The occupation of 10a₁ in disiloxane from density matrices under an energy cap

Disiloxane, H₆OSi₂, has the SMILES [SiH3]O[SiH3], whose order numbers its heavy atoms. The conformer taken has these (x, y, z) in Å and their images under x → −x and y → −y: Si1 (0, 1.62, 0), O2 (0, 0, 0), H on Si1 (−1.22, 2.09, −0.70), H on Si1 (0, 2.09, 1.41). Ĥ is the Coulomb Hamiltonian of 8 electrons (34 more are frozen) in 8 orbitals: 2a₂² 7b₂² 3b₁² 9a₁² of Hartree–Fock (RHF) in cc-pVDZ, and the span of their 4 most occupied MP2 natural virtuals. Its rounded integrals define a finite-basis problem, not the continuum one. Energies are in mEh, with totals counted from E(RHF) = −656.284 Eh. The Fock levels are 2a₂ −487 (65% on H), 7b₂ −486 (65% on H), 3b₁ −442 (57% on H), 9a₁ −441 (57% on H), 10a₁ 504 (52% on H), 11a₁ 508 (32% on H), 4b₁ 509 (32% on H) and 8b₂ 522 (51% on H). Percentages are uncertified weights of orbitals on atoms (all H together) and, below, of vectors in excitations i → a of the RHF determinant (only the largest are listed).

ψ is the lowest of 468 ¹A₁ states (in C₂v), and A is the occupation of 10a₁, the number of electrons in that orbital. Operators are projected on these states. Enclose ⟨A⟩ in ψ by semidefinite programs over the 319 elements of the one- and two-electron density matrices, given the electron number N, the spin S and an upper bound U on the energy. Bounds are rounded outwards. Widths are taken from the printed bounds; other table entries, intermediate steps and diagnostics use unrounded values.

The one-electron matrix of A has the rounded eigenvalues 0 (×7), 1. Filling the unrounded ones from either end with 4 pairs gives A₋ = 0 ≤ A ≤ A₊ = 2. Every state has ⟨O†O⟩ ≥ 0 for O ~ aa (D), a†a† (Q) and a†a (G), and ⟨O†O + OO†⟩ ≥ 0 for aaa (T1) and a†aa (T2). For O ~ a†a that keep its spin and spatial symmetry, the eigenstate ψ also obeys 5 Brillouin equations ⟨[Ĥ, O]⟩ = 0 (B) and, being the lowest, stability, ⟨[O†, [Ĥ, O]]⟩ ≥ 0 (St). So ⟨A⟩ lies between the extremes of A over all density matrices that pass these tests and have ⟨Ĥ⟩ ≤ U; no gap is needed. With U = −17.85, from full CI, verified dual solutions give these intervals, whose widths are in units of 0.00826, the distance from RHF's 0 to the uncertified true 0.00826:
conditions | largest block | seconds | energy ≥ | ⟨A⟩ | width
D and occupations ≤ 2 | 13 | 0.19 | −2044 | [A₋, A₊] | 240
DQ | 13 | 0.18 | −50 | [A₋, 0.094] | 11
DQG | 18 | 0.33 | −25.0 | [0.000, 0.035] | 4.2
DQG + B | 18 | 0.28 | −25.0 | [0.000, 0.035] | 4.2
DQG + T1 + T2 | 132 | 7.2 | −17.896 | [0.0071, 0.0096] | 0.30
DQG + T1 + T2 + B | 132 | 7.4 | −17.896 | [0.0071, 0.0096] | 0.30

B removes under 3% of the DQG width. It cannot raise the energy bound, since the relaxed set is closed under orbital rotations. T1 and T2 take the distance from that bound to U from 7.15 to 0.046, for which a square-root law predicts a width of 0.035×√(0.046/7.15) ≈ 0.0028; it is 0.0025. Keeping occupations between 0 and 2, DQG + B gives [0.000, 0.041] without D, [0.000, 0.039] without Q and [A₋, 0.094] without G.

On states of this N and S, with the squares O†O sorted by O's spin, the DQG certificates read, with rounded multipliers, A − 0.000 ⪰ 0.000277(U − Ĥ) + squares, whose mean in ψ includes 35% from triplet D, 26% from triplet G and 18% from singlet G; and 0.035 − A ⪰ 0.00240(U − Ĥ) + squares, whose mean in ψ includes 31% from singlet G, 26% from singlet Q and 16% from singlet D. DQG's extreme one-electron density matrices (uncertified) differ most in:
element | of A | at the minimum | in ψ | at the maximum
10a₁ | 1 | 0.001 | 0.008 | 0.035
2a₂ | 0 | 1.997 | 1.994 | 1.983
3b₁ | 0 | 1.996 | 1.994 | 1.982
7b₂ | 0 | 1.996 | 1.994 | 1.984
The minimum has |⟨[Ĥ, O]⟩| = 0.90 for the rotation of 10a₁ into 11a₁, and a violated doublet T2 condition, led by a†(8b₂) a(11a₁) a(9a₁). The maximum has |⟨[Ĥ, O]⟩| = 0.87 for the rotation of 10a₁ into 11a₁, and a violated doublet T2 condition, led by a†(2a₂) a(9a₁) a(10a₁).

Looser caps give these intervals, beside the extremes over genuine states under the same cap:
cap U | all ¹A₁ states (uncertified) | DQG | DQG + B | DQG + B + St
none | – | [A₋, A₊] | [A₋, A₊] | [A₋, A₊]
0 (RHF) | [0.000, 0.052] | [A₋, 0.071] | [A₋, 0.071] | [A₋, 0.071]
−17.6 (CISD) | [0.0057, 0.0114] | [0.000, 0.036] | [0.000, 0.036] | [0.000, 0.036]
−17.85 (full CI) | [0.00790, 0.00862] | [0.000, 0.035] | [0.000, 0.035] | [0.000, 0.035]